The magnetization curve of the spin-(½, 1) XXZ chain

Each cell n ∈ ℤ has spins aₙ and bₙ of lengths ½ and 1 (ħ = 1), and

H = H₀ − h Sᶻ_total, with H₀ = Σₙ [aˣₙbˣₙ + aʸₙbʸₙ + bˣₙaˣₙ₊₁ + bʸₙaʸₙ₊₁ + 1.5 (aᶻₙbᶻₙ + bᶻₙaᶻₙ₊₁)].

Bound M, the ground state's Sᶻ per cell, for h ≥ 0.

Bounds on energies, M and h are rounded outwards (lower ones down, upper ones up). Widths come from the printed bounds.

Let e(h) be the ground-state energy per cell. At h = 2.4, the translates of

K = 0.45 (aˣ₁bˣ₁ + aʸ₁bʸ₁) + 0.55 (aˣ₂bˣ₂ + aʸ₂bʸ₂) + 0.55 (bˣ₁aˣ₂ + bʸ₁aʸ₂) + 0.45 (bˣ₂aˣ₃ + bʸ₂aʸ₃) + 0.6 aᶻ₁bᶻ₁ + 0.9 aᶻ₂bᶻ₂ + 0.9 bᶻ₁aᶻ₂ + 0.6 bᶻ₂aᶻ₃ − 0.6 aᶻ₁ − 1.2 aᶻ₂ − 0.6 aᶻ₃ − 1.2 bᶻ₁ − 1.2 bᶻ₂

add up to H. The lowest sectors of K begin at −3.02754 for total Sᶻ = ½ (18 states), −3.02683 for 3/2 (12), −2.955 for 5/2 (5) and −2.1 for 7/2 (1). So e(2.4) ≥ −3.0276.

Below, L ≤ e comes in the same way from clusters of up to seven spins, with the best added operator that cancels between translates. These are separate certificates, which are not printed, and L(2.4) = −3.02249 improves on the bound from K. A matrix-product state with ⟨H₀⟩ ≤ ε and magnetization m (both rounded safely) gives e ≤ U = ε − hm, rounded up. Reversing all spins shows that M ≥ 0 for h > 0. A ground state at h is a trial state at h′, so (h′ − h)M ≤ U(h) − L(h′), and the best h′ on each side gives the last column. A cluster certificate proves M = 1.5 for h > 3.851.

h | ε | m | U | L | proved M
0 | −1.82214 | 0.5 | −1.82214 | −1.82248 | within ±0.51
0.3 | −1.82214 | 0.5 | −1.97214 | −1.97248 | 0.4988 to 0.5002
0.6 | −1.82214 | 0.5 | −2.12214 | −2.12248 | 0.49943 to 0.50020
0.9 | −1.82214 | 0.5 | −2.27214 | −2.27248 | 0.49962 to 0.50024
1.2 | −1.82214 | 0.5 | −2.42214 | −2.42248 | 0.49971 to 0.50030
1.5 | −1.82214 | 0.5 | −2.57214 | −2.57248 | 0.49977 to 0.50039
1.8 | −1.82214 | 0.5 | −2.72214 | −2.72248 | 0.49981 to 0.50059
2.1 | −1.82214 | 0.5 | −2.87214 | −2.87248 | 0.4998 to 0.5012
2.4 | −1.82214 | 0.5 | −3.02214 | −3.02249 | 0.499 to 0.515
2.7 | −1.6356 | 0.5693 | −3.1727 | −3.1765 | 0.50 to 0.77
3 | −0.9644 | 0.8073 | −3.3863 | −3.403 | 0.69 to 0.96
3.3 | −0.4944 | 0.9566 | −3.6511 | −3.672 | 0.82 to 1.08
3.6 | 0.1037 | 1.1296 | −3.9628 | −3.9728 | 0.96 to 1.30
3.9 | 1.5 | 1.5 | −4.35 | −4.35 | 1.5

The trial energy −1.82214 − 0.5h exceeds L(0) by at most 0.00034 and L(2.4) by at most 0.00035, so 0.5 − 0.00034/h ≤ M ≤ 0.5 + 0.00035/(2.4 − h) in between. For 0.6 ≤ h ≤ 1.8, this keeps M within 0.4994 to 0.5006, where 1/2 is 1/3 of saturation. The trial state at h = 0 has, averaged over n, ⟨aᶻₙ⟩ = −0.391, ⟨bᶻₙ⟩ = 0.891, ⟨aˣₙbˣₙ + aʸₙbʸₙ⟩ = −0.308, ⟨bˣₙaˣₙ₊₁ + bʸₙaʸₙ₊₁⟩ = −0.308, ⟨aᶻₙbᶻₙ⟩ = −0.402 and ⟨bᶻₙaᶻₙ₊₁⟩ = −0.402.

At h = 1.2, the rows 0 and 2.4 give (−1.82248 + 2.42214)/1.2 ≤ M ≤ (−2.42214 + 3.02249)/1.2. That interval depends on the cluster (a run of sites in the order a₁, b₁, a₂, …) as follows. The row a₁…a₃ beats the −3.0276 of K on the same cluster, because K has only simple weights and no other added operator.

best of up to three clusters of each length, by the sum of both L | L(0) | L(2.4) | M(1.2) | width, as a part of saturation | time
b₁a₂b₂ | −1.881 | −3.305 | 0.45 to 0.74 | 19% | 0.08 s
a₁…b₂ | −1.849 | −3.047 | 0.477 to 0.521 | 2.9% | 0.1 s
a₁…a₃ | −1.8315 | −3.0268 | 0.492 to 0.504 | 0.80% | 0.2 s
a₁…b₃ | −1.8247 | −3.0247 | 0.4978 to 0.5022 | 0.29% | 0.4 s
first table (up to 7 spins) | −1.82248 | −3.02249 | 0.49971 to 0.50030 | 0.039% | 3 s

The rounded table can't prove an exactly flat plateau, but it limits how wide one can be. A state of magnetization M has ⟨H₀⟩ ≥ L + hM for every row of the first table. To be a ground state it must lie at or below every trial energy, which is possible only between the fields listed here for chosen values of M.

M | ⟨H₀⟩ ≥ | lowest h | highest h
0 | −1.82248 | 0 | (−1.82214 + 1.82248)/0.5 ≤ 0.01
1/2 | −1.82248 | 0 | (−1.6356 + 1.82248)/(0.5693 − 0.5) ≤ 2.70
1 | −0.372 | (−0.372 + 0.9644)/(1 − 0.8073) ≥ 3.07 | (0.1037 + 0.372)/(1.1296 − 1) ≤ 3.68